Ising chain, with J₁, J₂, J₃, J₄, K, L and h

An infinite chain has spins σ = ±1. The energy is the sum over i of w = J₁σᵢ₋₁σᵢ + J₂σᵢ₋₂σᵢ + J₃σᵢ₋₃σᵢ + J₄σᵢ₋₄σᵢ + Kσᵢ₋₃σᵢ₋₂σᵢ₋₁σᵢ + Lσᵢ₋₃σᵢ₋₁σᵢ − hσᵢ. Bound the least energy per site, E₀, over all sequences, for (J₁, J₂, J₃, J₄, K, L, h) = (7, −2, 5, 2, 2, 4, 17), (−2, 2, 3, 3, 2, 1, 4) and (1, −1, 1, 2, 1, −1, 5).

A sequence is a walk v → v′ on 16 states, the last four symbols, and w(x) is the cost of appending x. For any function u, u(v′) − u(v) telescopes, so E₀ ≥ min [w + u(v′) − u(v)] over all steps. Any cycle's mean cost is an upper bound, and the best u reaches the minimum mean cycle.

For (7, −2, 5, 2, 2, 4, 17), no step is cheaper than appending + to −++−, so E₀ ≥ −7 − 2 + 5 − 2 − 2 − 4 − 17 = −29. Howard's policy iteration chooses one step p from each state, at first the cheapest. It keeps the best cycle, reroutes the states that miss it, and solves u(v) = w − (cycle mean) + u(v′) along p. The next round takes the steps of least w + u(v′). The table gives each round's p, after rerouting, and its u.

v | w(+) | w(−) | p₁ | u₁ | p₂ | u₂
++++ | 1 | −1 | − | 0 | − | 32/3
+++− | −25 | 25 | + | −10 | + | 0
++−+ | 1 | −1 | − | 4 | − | 40/3
++−− | −17 | 17 | + | −14 | + | −16/3
+−++ | −21 | 21 | + | −2 | + | 16/3
+−+− | −23 | 23 | + | −6 | + | 8/3
+−−+ | −13 | 13 | + | −8 | + | 0
+−−− | −23 | 23 | + | −24 | + | −46/3
−+++ | −3 | 3 | + | 8 | − | 44/3
−++− | −29 | 29 | + | −14 | + | −4
−+−+ | −3 | 3 | + | 6 | + | 14
−+−− | −21 | 21 | + | −18 | + | −28/3
−−++ | −25 | 25 | + | −6 | + | 4/3
−−+− | −27 | 27 | + | −10 | + | −4/3
−−−+ | −17 | 17 | + | −12 | + | −4
−−−− | −27 | 27 | + | −28 | + | −58/3

Gaps are relative to the full range of the energy per site, from the minimum to the maximum mean cycle, 116/3.
Round 1: repeating (−+−++++) gives E₀ ≤ −11. The worst step, −+++ → +++−, gives E₀ ≥ 3 − 10 − 8 = −15, a gap of 10%.
Round 2: repeating (+−+++−) gives E₀ ≤ −35/3. Take u = u₂. Then no excess Δ = w + u(v′) − u(v) + 35/3 is negative:

v | u | Δ(+) | Δ(−)
++++ | 32/3 | 38/3 | 0
+++− | 0 | 0 | 94/3
++−+ | 40/3 | 14/3 | 0
++−− | −16/3 | 0 | 56/3
+−++ | 16/3 | 0 | 70/3
+−+− | 8/3 | 0 | 68/3
+−−+ | 0 | 0 | 70/3
+−−− | −46/3 | 0 | 92/3
−+++ | 44/3 | 14/3 | 0
−++− | −4 | 0 | 118/3
−+−+ | 14 | 0 | 10/3
−+−− | −28/3 | 0 | 80/3
−−++ | 4/3 | 0 | 94/3
−−+− | −4/3 | 0 | 92/3
−−−+ | −4 | 0 | 94/3
−−−− | −58/3 | 0 | 116/3

Δ vanishes along +−+− → −+−+ → +−++ → −+++ → +++− → ++−+ → +−+−, which repeats (+++−+−), so E₀ = (J₂ + J₄ − J₁ − J₃ − K − L − h)/3 = −35/3. No other cycle ties. A cheapest fault, …(+++−+−) +− (+++−+−)…, pays 10/3 on −+−+ → +−+−. Now vary h ≥ 0 alone. As E₀ is concave, certificates at the crossings and limits (not shown) prove the whole table.

a ground state | E₀ | range
(+−) | −10 | 0 ≤ h ≤ 12
(+++−+−) | (−18 − h)/3 | 12 ≤ h ≤ 24
(++++−) | (2 − 3h)/5 | 24 ≤ h ≤ 44
(+) | 18 − h | h ≥ 44

For (−2, 2, 3, 3, 2, 1, 4), no step is cheaper than appending + to −−++, so E₀ ≥ −2 + 2 − 3 − 3 − 2 − 1 − 4 = −13.

v | w(+) | w(−) | p₁ | u₁ | p₂ | u₂
++++ | 5 | −5 | − | 0 | − | 0
+++− | 3 | −3 | − | −8/7 | − | −8/7
++−+ | −3 | 3 | + | 52/7 | + | 52/7
++−− | 3 | −3 | − | −30/7 | − | −30/7
+−++ | −7 | 7 | + | 30/7 | + | 30/7
+−+− | 3 | −3 | − | 26/7 | − | 26/7
+−−+ | −7 | 7 | + | −18/7 | + | −18/7
+−−− | −5 | 5 | + | −52/7 | + | −52/7
−+++ | −1 | 1 | + | 36/7 | + | 36/7
−++− | −3 | 3 | + | 74/7 | − | 34/7
−+−+ | −9 | 9 | + | 10/7 | + | 10/7
−+−− | −3 | 3 | + | 4/7 | + | 4/7
−−++ | −13 | 13 | + | −12/7 | + | −12/7
−−+− | −3 | 3 | + | 32/7 | + | 32/7
−−−+ | −13 | 13 | + | −60/7 | + | −60/7
−−−− | −11 | 11 | + | −94/7 | + | −94/7

Gaps are relative to the full range, 120/7.
Round 1: repeating (−−−++++) gives E₀ ≤ −43/7. The worst step, −++− → ++−−, gives E₀ ≥ 3 − 30/7 − 74/7 = −83/7, a gap of 33%.
Round 2: repeating (−−−++++) gives E₀ ≤ −43/7. Take u = u₂. Then no excess Δ = w + u(v′) − u(v) + 43/7 is negative:

v | u | Δ(+) | Δ(−)
++++ | 0 | 78/7 | 0
+++− | −8/7 | 124/7 | 0
++−+ | 52/7 | 0 | 38/7
++−− | −30/7 | 76/7 | 0
+−++ | 30/7 | 0 | 96/7
+−+− | 26/7 | 48/7 | 0
+−−+ | −18/7 | 0 | 142/7
+−−− | −52/7 | 0 | 36/7
−+++ | 36/7 | 0 | 6/7
−++− | 34/7 | 40/7 | 0
−+−+ | 10/7 | 0 | 122/7
−+−− | 4/7 | 0 | 8/7
−−++ | −12/7 | 0 | 180/7
−−+− | 32/7 | 0 | 36/7
−−−+ | −60/7 | 0 | 226/7
−−−− | −94/7 | 0 | 120/7

Δ vanishes along +−−− → −−−+ → −−++ → −+++ → ++++ → +++− → ++−− → +−−−, which repeats (++++−−−), so E₀ = (3J₁ − J₂ − 5J₃ − 5J₄ − K + L − h)/7 = −43/7. No other cycle ties. A cheapest fault, …(++++−−−) +++−−− (++++−−−)…, pays 6/7 on −+++ → +++−. Now vary J₂ alone.

a ground state | E₀ | range
(+) | 3 + J₂ | J₂ ≤ −10
(++++−+−) | (3J₂ − 19)/7 | −10 ≤ J₂ ≤ −13/2
(++++−−−−) | −11/2 | −13/2 ≤ J₂ ≤ −5/2
(++++−−−) | (−41 − J₂)/7 | −5/2 ≤ J₂ ≤ 11/4
(+++−−−) | (−16 − J₂)/3 | 11/4 ≤ J₂ ≤ 41/4
(+++−−) | (−13 − 3J₂)/5 | 41/4 ≤ J₂ ≤ 19
(++−−) | 5 − J₂ | J₂ ≥ 19

For (1, −1, 1, 2, 1, −1, 5), no step is cheaper than appending + to −−+−, so E₀ ≥ −1 − 1 − 1 − 2 + 1 − 1 − 5 = −10.

v | w(+) | w(−) | p₁ | u₁ | p₂ | u₂
++++ | −2 | 2 | + | 0 | − | 0
+++− | −4 | 4 | + | −8 | + | −36/7
++−+ | −2 | 2 | + | −6 | − | −30/7
++−− | 0 | 0 | + | −6 | − | −58/7
+−++ | −4 | 4 | + | −6 | + | −26/7
+−+− | −6 | 6 | + | −14 | + | −66/7
+−−+ | 0 | 0 | + | −8 | − | −72/7
+−−− | −6 | 6 | + | −16 | + | −80/7
−+++ | −6 | 6 | + | −4 | + | −20/7
−++− | −8 | 8 | + | −12 | + | −64/7
−+−+ | −6 | 6 | + | −10 | + | −46/7
−+−− | −4 | 4 | + | −10 | + | −78/7
−−++ | −8 | 8 | + | −10 | + | −54/7
−−+− | −10 | 10 | + | −18 | + | −94/7
−−−+ | −4 | 4 | + | −12 | + | −60/7
−−−− | −10 | 10 | + | −20 | + | −108/7

Gaps are relative to the full range, 92/7.
Round 1: repeating (+) gives E₀ ≤ −2. A worst step, ++−− → +−−−, gives E₀ ≥ −16 + 6 = −10, a gap of 61%.
Round 2: repeating (−+−++++) gives E₀ ≤ −22/7. Take u = u₂. Then no excess Δ = w + u(v′) − u(v) + 22/7 is negative:

v | u | Δ(+) | Δ(−)
++++ | 0 | 8/7 | 0
+++− | −36/7 | 0 | 4
++−+ | −30/7 | 12/7 | 0
++−− | −58/7 | 8/7 | 0
+−++ | −26/7 | 0 | 12/7
+−+− | −66/7 | 0 | 52/7
+−−+ | −72/7 | 40/7 | 0
+−−− | −80/7 | 0 | 36/7
−+++ | −20/7 | 0 | 48/7
−++− | −64/7 | 0 | 12
−+−+ | −46/7 | 0 | 44/7
−+−− | −78/7 | 0 | 48/7
−−++ | −54/7 | 0 | 68/7
−−+− | −94/7 | 0 | 108/7
−−−+ | −60/7 | 0 | 16/7
−−−− | −108/7 | 0 | 92/7

Δ vanishes along +−+− → −+−+ → +−++ → −+++ → ++++ → +++− → ++−+ → +−+−, which repeats (++++−+−), so E₀ = (3J₂ − J₁ − J₃ − J₄ − K − L − 3h)/7 = −22/7. No other cycle ties. A cheapest fault, …(++++−+−) +++++−+− (++++−+−)…, pays 8/7 on ++++ → ++++. Now vary h ≥ 0 alone.

a ground state | E₀ | range
(++++−−−−) | −2 | 0 ≤ h ≤ 1
(++−+−) | (−9 − h)/5 | 1 ≤ h ≤ 7/2
(++++−+−) | (−7 − 3h)/7 | 7/2 ≤ h ≤ 7
(+) | 3 − h | h ≥ 7